Spectral gap of a quantum graph with twelve vertices and 17 wires

The wires are BK, CD, CF, CJ, EH, FL of length 1; DE of length 2; AB, AC, AJ, BG, DG, DI, EG, FI, HI, HJ of length 4. The Hamiltonian is −d²/dx², with ψ continuous and outgoing slopes that add up to zero at each vertex, so λ₁ = 0. Bound the gap λ₂. Then enclose the next levels.

Bounds are rounded outwards (lower ones down, upper ones up). Percentages and ratios come from the printed bounds.

Cutting BK or FL disconnects the graph, so rearrangement compares it only with an interval of the same length 48 (Nicaise): λ₂ ≥ π²/2304 ≥ 0.00428.

From above, take ψ linear on each wire, with A = 5, B = 12, C = −2, D = −3, E = −3, F = −4, G = 4, H = −4, I = −7, J = −1, K = 12, L = −4.

wire | ℓ | ∫ψ′² | ∫ψ | ∫ψ²
AB | 4 | 49/4 | 34 | 916/3
AC | 4 | 49/4 | 6 | 76/3
AJ | 4 | 9 | 8 | 28
BG | 4 | 16 | 32 | 832/3
BK | 1 | 0 | 12 | 144
CD | 1 | 1 | −5/2 | 19/3
CF | 1 | 4 | −3 | 28/3
CJ | 1 | 1 | −3/2 | 7/3
DE | 2 | 0 | −6 | 18
DG | 4 | 49/4 | 2 | 52/3
DI | 4 | 4 | −20 | 316/3
EG | 4 | 49/4 | 2 | 52/3
EH | 1 | 1 | −7/2 | 37/3
FI | 4 | 9/4 | −22 | 124
FL | 1 | 0 | −4 | 16
HI | 4 | 9/4 | −22 | 124
HJ | 4 | 9/4 | −10 | 28
all | 48 | 367/4 | 3/2 | 3781/3

With its mean removed, λ₂ ≤ (367/4)/(3781/3 − (3/2)²/48) = 17616/241975 ≤ 0.07281.

On all such functions, ∫ψ′² − 0.072∫ψ² has the diagonal (0.462, 1.284, 3.082, 1.736, 1.582, 2.106, 0.462, 1.284, 0.462, 1.284, 0.976, 0.976) and the off-diagonals −1.012 for ℓ = 1, −0.524 for ℓ = 2 and −0.298 for ℓ = 4. Of its pivots 0.462, 1.09, 2.86, 1.38, 1.38, 1.64, 0.168, −0.053, 8.36, 1.42, 0.061, 0.00054, one is negative, so these functions' gap exceeds 0.072. The rest of a general ψ vanishes at the vertices, adds its energy without a cross term, and costs at least π²/16. By Cauchy–Schwarz, 1/λ₂ ≤ 1/0.072 + 16/π², so λ₂ ≥ 0.06447. Dividing the wires into equal elements, the same two arguments give:

length | nodes | lower | upper | width/upper | time
1 | 43 | 0.06675 | 0.06722 | 0.70% | 2 ms
1/2 | 91 | 0.06681 | 0.06694 | 0.19% | 5 ms
1/4 | 187 | 0.066834 | 0.066863 | 0.043% | 20 ms
1/8 | 379 | 0.0668380 | 0.0668453 | 0.011% | 0.1 s

On a wire of length ℓ, a solution of energy k² is fixed by its end values, which allows an exact count. The number of levels below k² is Σ⌊kℓ/π⌋ plus the number of negative Gaussian pivots of the vertex matrix with diagonal Σ cot kℓ and off-diagonals −1/sin kℓ.

Here every kℓ is below π, so only the pivots count.

k | pivots, A to L | count
0.25853 | 1.78, 4.21, 11.0, 5.34, 5.37, 6.36, 0.628, −0.279, 25.2, 5.43, 0.240, 0.00051 | 1
0.25854 | 1.78, 4.21, 11.0, 5.34, 5.37, 6.36, 0.628, −0.280, 25.1, 5.43, 0.240, −0.0011 | 2

The count alone gives 0.0668377 ≤ λ₂ ≤ 0.0668430, and its lower bound is 16 times the first one. The elements' best lower bound is sharper, so in all 0.0668380 ≤ λ₂ ≤ 0.0668430.

The same count encloses the next levels, here beside Friedlander's lower bound (nπ/96)² and the levels ((n − 1)π/48)² of an interval, which are no bound in general.

n | Friedlander | interval | lower | upper
3 | 0.00963 | 0.0171 | 0.1067 | 0.1069
4 | 0.0171 | 0.0386 | 0.1755 | 0.1757
5 | 0.0267 | 0.0685 | 0.2267 | 0.2268
6 | 0.0385 | 0.107 | 0.3203 | 0.3204
7 | 0.0524 | 0.154 | 0.3884 | 0.3885
8 | 0.0685 | 0.210 | 0.4272 | 0.4273
9 | 0.0867 | 0.274 | 0.5286 | 0.5287
10 | 0.107 | 0.347 | 0.5815 | 0.5817
11 | 0.129 | 0.428 | 0.6745 | 0.6746
12 | 0.154 | 0.518 | 0.8259 | 0.8261